Closing an energy window from both sides: 5 electrons in 6 orbitals of the radical cation of trisilane with its Si2–Si3 bond stretched to 4.20 Å

H₈Si₃⁺, the radical cation of trisilane (SMILES [SiH3][SiH2][SiH3], with its heavy atoms numbered from the left), with its Si2–Si3 bond stretched from 2.45 to 4.20 Å. Bond lengths in Å: Si1–Si2 2.45; Si2–H8 1.47. We keep 5 electrons in 6 localized ROHF/6-31G orbitals of the doublet, and freeze the other 44. Filled in the mean field: 1 = σ(Si2–H8), 2 = σ(Si1–Si2). Half filled: 3 = σ(Si2–Si3). Empty: 4 = σ*(Si2–Si3), 5 = σ*(Si1–Si2), 6 = σ*(Si2–H8).

H = Σ h_pq E_pq + ½ Σ (pq|rs)(E_pq E_rs − δ_qr E_ps), where E_pq = a_p†a_q + b_p†b_q, and a and b annihilate up and down electrons. Our bounds are for this finite model, defined by these rounded integrals, with h_pq = h_qp, (pq|rs) = (qp|rs) = (rs|pq) and all others zero. Repulsion integrals under 12 were replaced by their mean field. All energies are in millihartree.
h11 = −2021, h22 = −1892, h33 = −1199, h44 = −1396, h55 = −1238, h66 = −1403, h12 = −125, h13 = 10, h15 = 18, h16 = −14, h23 = −3, h24 = −14, h25 = 172, h26 = −71, h34 = −298, h35 = 39, h36 = −44, h45 = 3, h46 = −28, h56 = 61
(11|11) = 554, (11|22) = 278, (11|33) = 179, (11|44) = 271, (11|55) = 228, (11|66) = 500, (22|22) = 449, (22|33) = 194, (22|44) = 275, (22|55) = 344, (22|66) = 291, (33|33) = 281, (33|44) = 244, (33|55) = 166, (33|66) = 185, (44|44) = 292, (44|55) = 219, (44|66) = 272, (55|55) = 327, (55|66) = 234, (66|66) = 490
(12|12) = 13, (14|14) = 18, (16|16) = 129, (23|23) = 14, (24|24) = 28, (25|25) = 71, (26|26) = 22, (34|34) = 80, (45|45) = 13, (46|46) = 17
(11|12) = 31, (11|13) = −13, (11|15) = 19, (11|16) = −86, (11|25) = −55, (11|26) = 35, (11|34) = 80, (11|36) = 27, (11|45) = 18, (11|56) = −17, (22|15) = −18, (22|16) = 47, (22|23) = −14, (22|25) = −38, (22|34) = 77, (22|35) = −26, (22|45) = 12, (22|46) = −14, (33|16) = 20, (33|23) = 17, (33|24) = 14, (33|25) = −24, (33|34) = −33, (33|35) = 15, (33|45) = −16, (44|12) = 13, (44|16) = 36, (44|25) = −51, (44|34) = 40, (55|15) = −17, (55|16) = 30, (55|23) = −15, (55|25) = 13, (55|34) = 52, (55|35) = −27, (55|45) = 13, (66|12) = 21, (66|15) = 17, (66|16) = −87, (66|25) = −58, (66|26) = 23, (66|34) = 79, (66|36) = 24, (66|45) = 14, (66|56) = −12
(12|26) = 15, (13|16) = 13, (14|24) = 12, (14|46) = 15, (16|25) = −15, (16|34) = 15, (23|24) = 17, (23|25) = −13, (24|45) = −15, (25|34) = −23, (26|56) = −12, (34|35) = −15, (34|45) = 12

We want a narrow window on the energy E of the lowest doublet. Is the lower bound or the trial state more at fault? The variational 2-RDM (two-electron reduced density matrix) lower bound, or bootstrap, is a semidefinite program. Its unknowns are the one- and two-body moments (expectation values), and it minimizes ⟨H⟩ under conditions that the true state meets. The moments that it finds, the minimizer, need not be those of any state. They can be taken real, and averaged over spin rotations. For an open shell, averaging over rotations makes the program smaller but the bound weaker. We start with the sum rules ⟨N⟩ = 5, ⟨E_pq N⟩ = 5⟨E_pq⟩ and ⟨S²⟩ = ¾, and with ⟨O†O⟩ ≥ 0 for every O that removes two electrons (the P condition), adds two (Q) or moves one (G). At each step we try further conditions, going on to larger ones, up to a limit, if none gains much. We shortlist them by their results, and from that list keep the cheapest that gains at least nine tenths as much as the best. We then try some larger trial states, and take the smallest that would gain more than that condition did. As if full CI were out of reach, we allow at most 178 coefficients.

For orbital 1, say, α1 = a1†a1, β1 = b1†b1, α1′ = 1 − α1, n1 = E11, m1 = 2 − n1, q1 = n1 − 1, S1 is its spin, and z1, s1 and d1 project on zero, single and double occupation. A configuration lists the number of electrons in each orbital. The upper bound comes from a cheap configuration-interaction (CI) trial state, here CI in the configurations 221000, 021002, 201020, 210110, 201200 and 111011, at −6225.295. Its main configurations, with their weights rounded down, are 221000 98.1%, 021002 1.0%, 201020 0.46%, 210110 0.22%, 201200 0.09%, 111011 0.03%. We start from the minimizer's likeliest configuration, and add others, now and later, in order of their gains in perturbation theory. Numbers are computed in floating point unless they are called proved. Proved bounds are rounded outwards. Unproved energies and gains can be off by 1 in their last digit, as we round them so that they add up. Working uses the printed numbers, an expectation value given without working uses the unrounded moments, and a 0 may be a small number rounded.

Step 1. P, Q and G give −6231.876, which leaves a gap of 6.581. We show a few of the moments, rounded, in units of 10⁻⁴. We mostly pick ones that differ a lot from the trial state's, or that a test below depends on.
moment | meaning | trial state | minimizer
n4 | electrons in σ*(Si2–Si3) | 42 | 166
s3 | σ(Si2–Si3) singly occupied | 9977 | 9880
z2 | σ(Si1–Si2) empty | 57 | 116
S2·S3 | spin correlation of σ(Si1–Si2) and σ(Si2–Si3) | 0 | 26
E21 | an electron from σ(Si2–H8) to σ(Si1–Si2) | 0 | 55
E52² | a pair from σ(Si1–Si2) to σ*(Si1–Si2) | −1355 | −1610
E41E42 | electrons from σ(Si2–H8) to σ*(Si2–Si3) and from σ(Si1–Si2) to σ*(Si2–Si3) | 0 | −704
Against the trial state, the minimizer changes the terms of H that move no electrons by +11.41. Among the others, it saves most on moving a pair from σ(Si1–Si2) to σ*(Si1–Si2) (−1.81), then two electrons from σ(Si2–H8) and σ(Si1–Si2) to σ*(Si2–Si3) (−1.69), then a pair from σ(Si2–H8) to σ*(Si2–H8) (−1.56).

Erdahl's T1 condition is ⟨O†O + OO†⟩ ≥ 0 for any sum O of products of three annihilators. The three-body terms cancel. T2 is like T1, but for products of a creator followed by two annihilators. The negative eigenvalues of the whole T1 matrix, over spin orbitals, add up to −1184 in those units, with most weight on products of the orbitals 146 (10%), 245 (9%), 126 (8%) and 136 (6%). Those of T2 add up to −5339, led by 2†16 (3%), 1†25 (3%), 4†25 (3%) and 5†24 (3%).

To find the numbered tests, we scan thousands of simple inequalities at the minimizer, and pick a few that it breaks, favouring short ones with a large estimated gain.

(1) W = S2·S5 − 2 S2·S3 vanishes unless σ(Si1–Si2) has an unpaired electron. If only orbital 5 has one too, W ≥ −¾, and if only 3 has, W ≥ −½. If both have, W is −¼ in the quartet and ¼ ± ½√7 in the doublets. So, rounding down, W ≥ −(9/8) s2.
⟨(9/8) s2 + S2·S5 − 2 S2·S3⟩ = (9/8)(31) + (−23) − 2(26) ≈ −40, which is impossible. The trial state gives 9.8.

(2) This tests the amplitude for moving an electron from σ(Si2–H8) to σ(Si1–Si2) with the T2 operators u = b2†a1a2, v = b1†a1a2 and w = b5†a2a6, writing (u,v) for ⟨u†v + vu†⟩.
(u,u) = ⟨α1α2β2′ + α1′α2′β2⟩ = ⟨½ m2 − z2 + ⅔ S1·S2⟩ = ½(264) − 116 + ⅔(1) ≈ 16.7
(v,v) = ⟨α1β1′α2 + α1′β1α2′⟩ = ⟨½ m1 − z1 + ⅔ S1·S2⟩ = ½(310) − 138 + ⅔(1) ≈ 17.7
(w,w) = ⟨α2β5′α6 + α2′β5α6′⟩ = ⟨½ n6 + ¼ m2n5 − ¼ m2n6 − ¼ n5n6 + ⅓ S2·S5 + ⅓ S2·S6 + ⅓ S5·S6⟩ = ½(269) + ¼(381) − ¼(157) − ¼(97) + ⅓(−23) + ⅓(−1) + ⅓(−4) ≈ 157
(u,v) = ⟨−b2†b1 + b2†b1α1′ + b2†b1α2′⟩ = ⟨−½ E21 + ½ m2E21 + ½ E21m1⟩ = −½(55) + ½(3) + ½(4) = −24
(u,w) = ⟨a6†b2†b5a1⟩ = ⟨⅙ E21E65 + ⅓ E61E25⟩ = ⅙(−6) + ⅓(−104) ≈ −36
(v,w) = ⟨a6†b1†b5a1⟩ = ⟨−⅙ E65m1 + ⅓ E61E15⟩ = −⅙(−41) + ⅓(−15) ≈ 1.8
For O = 4u + 3v + w, (O,O) = 16(16.7) + 9(17.7) + 157 + 24(−24) + 8(−36) + 6(1.8) ≈ −270, which is impossible. The trial state gives 249. Mixing in 270/519 ≈ 52% of the trial state would repair it, so alone it can close at most that much of the gap.

T2′ extends T2 by letting each of its two squares add its own single annihilators, on any of the same orbitals, to O. Braces limit O to some orbitals. Three sets in braces give the orbitals for each of O's three factors. Doublet or quartet limits O to that spin. We can ask that a few orbitals have a positive reduced density matrix, with only the electron numbers and spins that the other orbitals can complete. Its higher moments are new unknowns, shared with any other condition on those orbitals.
A condition's cost is its number of Lagrange multipliers: one for an equation or inequality, and r(r + 1)/2 for each spin block with r rows, which makes 2034 for P, Q and G. Its least eigenvalue is that of its matrix at the current minimizer, in the moments' units, with a row for each distinct product of operators. Its gain is the rise in the bound when we add it and solve again. A density matrix has a row for each allowed state. Higher moments are chosen to make the least eigenvalue as large as possible, even where kept conditions share them.
To search for good orbitals for a type of condition, we estimate the gains of many choices, solve with up to three of the most promising, and list the best. Other candidates may just take the orbitals of a numbered test. In all we solve with 15 conditions, and list 8.
condition | cost | least eigenvalue | gain
(2) alone | 1 | – | 0.088
(2) with any coefficients | 6 | −11 | 0.088
density matrix of {2,3,5} | 104 | −3.2 | 0.131
(1) for every choice of orbitals | 120 | – | 0.033
T1 on {1,2,4,6} | 220 | −29 | 0.554
T2′ on {1,2}†{1,2}{5,6} | 336 | −27 | 0.281
doublet T1 on {1,6}{1,2,4}{2,4,5,6} | 435 | −30 | 0.684
quartet T2 on {1,2,4,5,6}†{1,5,6}{2,5,6} | 465 | −28 | 0.747
We keep doublet T1 on {1,6}{1,2,4}{2,4,5,6}, and the gap falls to 5.897.

We can also lower the upper bound. The trial state has 11 coefficients, one for each spin-adapted configuration, and we try some with more.
trial state | coefficients | fall in energy
the same CI with 202100 and 120101 added | 14 | 0.848
the same CI with 202100, 120101, 202010 and 111200 added | 17 | 1.356
CI with a fixed number of electrons in each group of orbitals (2 in {1,6}, 2 in {2,5}, 1 in {3,4}) | 34 | −0.124
multireference CISD (up to two electrons moved from 221000 or 021002) | 130 | 3.023
We move to the same CI with 202100 and 120101 added, at −6226.143, and the gap falls to 5.049.

Step 2.
moment | meaning | trial state | minimizer
n4 | electrons in σ*(Si2–Si3) | 56 | 143
z2 | σ(Si1–Si2) empty | 65 | 110
S1·S3 | spin correlation of σ(Si2–H8) and σ(Si2–Si3) | 0 | 27
S3·S5 | spin correlation of σ(Si2–Si3) and σ*(Si1–Si2) | 0 | −54
E52² | a pair from σ(Si1–Si2) to σ*(Si1–Si2) | −1352 | −1589

The negative eigenvalues of T1 add up to −923, led by 136 (10%), 245 (10%), 146 (8%) and 156 (8%). Those of T2 add up to −3882, led by 4†25 (4%), 3†25 (3%), 5†24 (3%) and 2†16 (3%).

(3) This tests the amplitude for moving an electron from σ(Si2–H8) to σ(Si1–Si2) with the T2 operators u = b2†a1a2, v = b1†a1a2 and w = b5†a1a5.
(u,u) = ⟨α1α2β2′ + α1′α2′β2⟩ = ⟨½ m2 − z2 + ⅔ S1·S2⟩ = ½(252) − 110 + ⅔(−5) ≈ 12.7
(v,v) = ⟨α1β1′α2 + α1′β1α2′⟩ = ⟨½ m1 − z1 + ⅔ S1·S2⟩ = ½(319) − 135 + ⅔(−5) ≈ 21.2
(w,w) = ⟨α1α5β5′ + α1′α5′β5⟩ = ⟨½ n5 − d5 + ⅔ S1·S5⟩ = ½(205) − 70 + ⅔(−3) = 30.5
(u,v) = ⟨−b2†b1 + b2†b1α1′ + b2†b1α2′⟩ = ⟨−½ E21 + ½ m2E21 + ½ E21m1⟩ = −½(64) + ½(4) + ½(13) = −23.5
(u,w) = ⟨−a2†b5†b2a5⟩ = ⟨⅔ S2·S5⟩ = ⅔(−22) ≈ −14.7
(v,w) = ⟨−a2†b5†b1a5⟩ = ⟨−⅙ E21n5 − ⅓ E51E25⟩ = −⅙(25) − ⅓(−24) ≈ 3.8
For O = 2u + v + w, (O,O) = 4(12.7) + 21.2 + 30.5 + 4(−23.5) + 4(−14.7) + 2(3.8) ≈ −43, which is impossible. The trial state gives 16.1.

(4) The spin of σ(Si2–Si3) can couple to σ(Si2–H8) only while that holds one electron, and S1·S3 is −¾ in a singlet and ¼ in a triplet. So S1·S3 ≤ ¼ s1.
⟨¼ s1 − S1·S3⟩ = ¼(49) − 27 = −14.75, which is impossible. The trial state gives 1.8.

We solve with 16 conditions, and list 8.
condition | cost | least eigenvalue | gain
(4) alone | 1 | – | 0.006
(4) for every choice of orbitals | 30 | – | 0.050
(3) for every choice of orbitals | 120 | – | 0.075
T1 on {2,3,4,5} | 220 | −33 | 0.452
quartet T2 on {1,2,4,5,6}†{1,5,6}{2,5,6} | 465 | −18 | 0.474
doublet T2 on {1,2,3}†{2,4}{1,2,3,4} | 666 | −41 | 0.226
doublet T1 on {2,3,4}{1,2,4,5}{1,3,4,5} | 741 | −39 | 0.777
T2′ on {1,2,5}†{1,2}{1,3,5} | 981 | −42 | 0.366
We keep doublet T1 on {2,3,4}{1,2,4,5}{1,3,4,5}, and the gap falls to 4.272.

trial state | coefficients | fall in energy
the same CI with 202010, 021200, 201002, 111200, 022001, 001022, 111002 and 111020 added | 25 | 1.456
CI with at most one singly occupied orbital | 60 | −0.971
CISD (up to two electrons moved from 221000) | 87 | 1.898
multireference CISD (up to two electrons moved from 221000 or 021002) | 130 | 2.175
We move to the same CI with 202010, 021200, 201002, 111200, 022001, 001022, 111002 and 111020 added, at −6227.599, and the gap falls to 2.816.

Step 3.
moment | meaning | trial state | minimizer
n4 | electrons in σ*(Si2–Si3) | 61 | 127
s3 | σ(Si2–Si3) singly occupied | 9964 | 9889
m1n6 | holes in σ(Si2–H8) times electrons in σ*(Si2–H8) | 443 | 502
E21 | an electron from σ(Si2–H8) to σ(Si1–Si2) | 16 | 68
E43 | an electron from σ(Si2–Si3) to σ*(Si2–Si3) | 8 | 284
Against the trial state, the minimizer changes the terms of H that move no electrons by +7.46. Among the others, it saves most on moving an electron from σ(Si2–Si3) to σ*(Si2–Si3) (−1.18), then an electron from σ(Si2–H8) to σ(Si1–Si2) (−0.97), then a pair from σ(Si1–Si2) to σ*(Si1–Si2) (−0.97).

The negative eigenvalues of T1 add up to −394, led by 146 (17%), 136 (16%), 156 (8%) and 245 (6%). Those of T2 add up to −2033, led by 2†16 (4%), 3†16 (4%), 6†16 (4%) and 4†25 (4%).

(5) This tests the amplitude for moving an electron from σ(Si2–H8) to σ(Si1–Si2) with the T2 operators u = b1†a1a2 and v = b2†a1a2.
(u,u) = ⟨α1β1′α2 + α1′β1α2′⟩ = ⟨½ m1 − z1 + ⅔ S1·S2⟩ = ½(312) − 134 + ⅔(−8) ≈ 16.7
(v,v) = ⟨α1α2β2′ + α1′α2′β2⟩ = ⟨½ m2 − z2 + ⅔ S1·S2⟩ = ½(237) − 97 + ⅔(−8) ≈ 16.2
(u,v) = ⟨−b2†b1 + b2†b1α1′ + b2†b1α2′⟩ = ⟨−½ E21 + ½ m2E21 + ½ E21m1⟩ = −½(68) + ½(4) + ½(16) = −24
For O = u + v, (O,O) = 16.7 + 16.2 + 2(−24) = −15.1, which is impossible. The trial state gives 16.1.

(6) This tests the amplitude for moving an electron from σ(Si2–Si3) to σ*(Si2–H8) with the T1 operators u = a1b3a6, v = a1b4a6 and w = a1a6b6.
(u,u) = ⟨α1β3α6 + α1′β3′α6′⟩ = ⟨¼ m1 + ¼ n6 − ¼ m1q3 − ¼ m1n6 + ¼ q3n6 − ⅓ S1·S3 + ⅓ S1·S6 − ⅓ S3·S6⟩ = 2
(v,v) = ⟨α1β4α6 + α1′β4′α6′⟩ = ⟨½ m1 − ¼ m1n4 − ¼ m1n6 + ¼ n4n6 − ⅓ S1·S4 + ⅓ S1·S6 − ⅓ S4·S6⟩ = 16
(w,w) = ⟨α1α6β6 + α1′α6′β6′⟩ = ⟨½ m1 + d6 − ½ m1n6⟩ = 29
(u,v) = ⟨−b4†b3α1′ + b4†b3α6⟩ = ⟨−⅓ E43m1 + ⅓ E43n6 + ⅙ E41E13 + ⅙ E63E46⟩ = −12
(u,w) = ⟨b6†b3α1′ − b6†b3α6⟩ = ⟨−½ E63n6 + ⅓ E63m1 − ⅙ E61E13⟩ = 15
(v,w) = ⟨b6†b4α1′ − b6†b4α6⟩ = ⟨−½ E64n6 + ⅓ E64m1 − ⅙ E61E14⟩ = 4
For O = 2u + v − w, (O,O) = 4(2) + 16 + 29 + 4(−12) − 4(15) − 2(4) = −63, which is impossible. The trial state gives 17.3.

We solve with 14 conditions, and list 9.
condition | cost | least eigenvalue | gain
(5) with any coefficients | 3 | −7.5 | 0.039
(6) with any coefficients | 6 | −10 | 0.039
T1 on {1}{6}{3,4,6} | 18 | −21 | 0.053
T2 on {1,2} | 39 | −7.5 | 0.039
T2′ on {1,2,3,6}†{1}{2,6} | 336 | −17 | 0.222
quartet T2 on {1,2,4,5,6}†{1,5,6}{2,5,6} | 465 | −18 | 0.465
T1 on {1,2,3,4,6} | 875 | −32 | 0.365
doublet T1 on {5,6}{1,2,3,4,6}{1,2,4,5,6} | 1176 | −30 | 0.437
doublet T2 on {1,2,3,5}†{1,6}{1,2,5,6} | 1176 | −25 | 0.219
We keep quartet T2 on {1,2,4,5,6}†{1,5,6}{2,5,6}, and the gap falls to 2.351.

trial state | coefficients | fall in energy
the same CI with 021101, 201110, 010112 and 211010 added | 33 | 0.298
the same CI with 021101, 201110, 010112, 211010, 122000, 021011, 001202 and 211001 added | 39 | 0.443
CISD (up to two electrons moved from 221000) | 87 | 0.442
multireference CISD (up to two electrons moved from 221000, 021002 or 201020) | 168 | 0.783
We move to multireference CISD (up to two electrons moved from 221000, 021002 or 201020), at −6228.382, and the gap falls to 1.568.

Step 4.
moment | meaning | trial state | minimizer
s3 | σ(Si2–Si3) singly occupied | 9945 | 9896
m1m2 | holes in σ(Si2–H8) times holes in σ(Si1–Si2) | 14 | 100
m2n4 | holes in σ(Si1–Si2) times electrons in σ*(Si2–Si3) | 93 | 143
q3n4 | excess electrons in σ(Si2–Si3) times electrons in σ*(Si2–Si3) | −29 | −81
E43 | an electron from σ(Si2–Si3) to σ*(Si2–Si3) | 248 | 264

The negative eigenvalues of T1 add up to −335, led by 136 (17%), 146 (15%), 235 (8%) and 156 (8%). Those of T2 add up to −1596, led by 3†16 (6%), 1†13 (4%), 4†25 (4%) and 2†16 (4%).

(7) An odd number of electrons in σ(Si1–Si2), σ(Si2–Si3), σ*(Si2–Si3) and σ*(Si1–Si2) leaves a net spin. With Y = m2 − q3 − n4 − n5 and T = S2 + S3 + S4 + S5, Y + 2Tz is odd, so its square is at least 1, and averaging over rotations gives 3Y² + 4T² ≥ 3.
⟨Y²⟩ = ⟨1 + m2 + n4 + n5 + 2 z2 − s3 + 2 d4 + 2 d5 − 2 m2q3 − 2 m2n4 − 2 m2n5 + 2 q3n4 + 2 q3n5 + 2 n4n5⟩ = 10000 + 231 + 120 + 174 + 2(95) − 9896 + 2(33) + 2(62) − 2(−15) − 2(143) − 2(305) + 2(−81) + 2(−36) + 2(79) = 67
⟨T²⟩ = ⟨¾ s2 + ¾ s3 + ¾ s4 + ¾ s5 + 2 S2·S3 + 2 S2·S4 + 2 S2·S5 + 2 S3·S4 + 2 S3·S5 + 2 S4·S5⟩ = ¾(42) + ¾(9896) + ¾(55) + ¾(50) + 2(−2) + 2(2) + 2(−23) + 2(−16) + 2(−19) + 2(−1) ≈ 7414
⟨3Y² + 4T² − 3⟩ = 3(67) + 4(7414) − 30000 = −143, which is impossible. The trial state gives 108. So alone it can close at most 143/251 ≈ 57% of the gap.

We solve with 12 conditions, and list 7.
condition | cost | least eigenvalue | gain
(7) alone | 1 | – | 0.005
T1 on {1,3,4,6} | 220 | −27 | 0.094
doublet T2 on {2,3,4,6}†{1,6}{4,6} | 406 | −28 | 0.036
quartet T2 on {1,2,3,5,6}†{1,5,6}{2,5,6} | 465 | −8.0 | 0.089
density matrix of {2,3,4,5} | 846 | −0.56 | 0.362
doublet T1 on {5,6}{1,2,3,4,6}{1,2,4,5,6} | 1176 | −26 | 0.291
doublet T1 on {1,6}{1,2,3,4,5}{2,3,4,5,6} | 1275 | −31 | 0.448
We keep doublet T1 on {1,6}{1,2,3,4,5}{2,3,4,5,6}, and the gap falls to 1.120.

trial state | coefficients | fall in energy
CISDT (up to three electrons moved from 221000) | 172 | −0.267
the same CI with 110111, 000122 and 102101 added | 176 | 0.003
The condition gained more, so the trial state stays.

We stop here, at our limit of four steps.

These four additions cost 2916. Leaving out each addition in turn would lose 0.000, 0.611, 0.376 and 0.448. So doublet T1 on {1,6}{1,2,4}{2,4,5,6} could now be dropped. For comparison, with the last trial state, P, Q and G would leave 1.075 with all of T1 at a cost of 2695, or 0.096 with all of T2′ at a cost of 30201.

For the member of the multiplet with Sz = S, which S₊ annihilates, instead of the average over rotations, P, Q and G alone would cost 5772 and leave an energy gap of 2.132.

For the conditions that we kept, the Lagrange multipliers write H as a constant plus terms with nonnegative expectation values (a sum-of-squares certificate, too long to print). Rounding them and the trial state, checking in exact arithmetic and rounding the result outwards proves −6229.503 ≤ E ≤ −6228.382.
Evaluating the certificate in the trial state shows where the remaining gap is, rounded so as to add up: 0.177 in P, 0.055 in Q, 0.265 in G, 0.236 in doublet T1 on {2,3,4}{1,2,4,5}{1,3,4,5}, 0.122 in quartet T2 on {1,2,4,5,6}†{1,5,6}{2,5,6} and 0.265 in doublet T1 on {1,6}{1,2,3,4,5}{2,3,4,5,6}. The other condition has under 0.001. Full CI, which is affordable here, gives −6228.388, so 0.006 of the gap is the trial state's own error.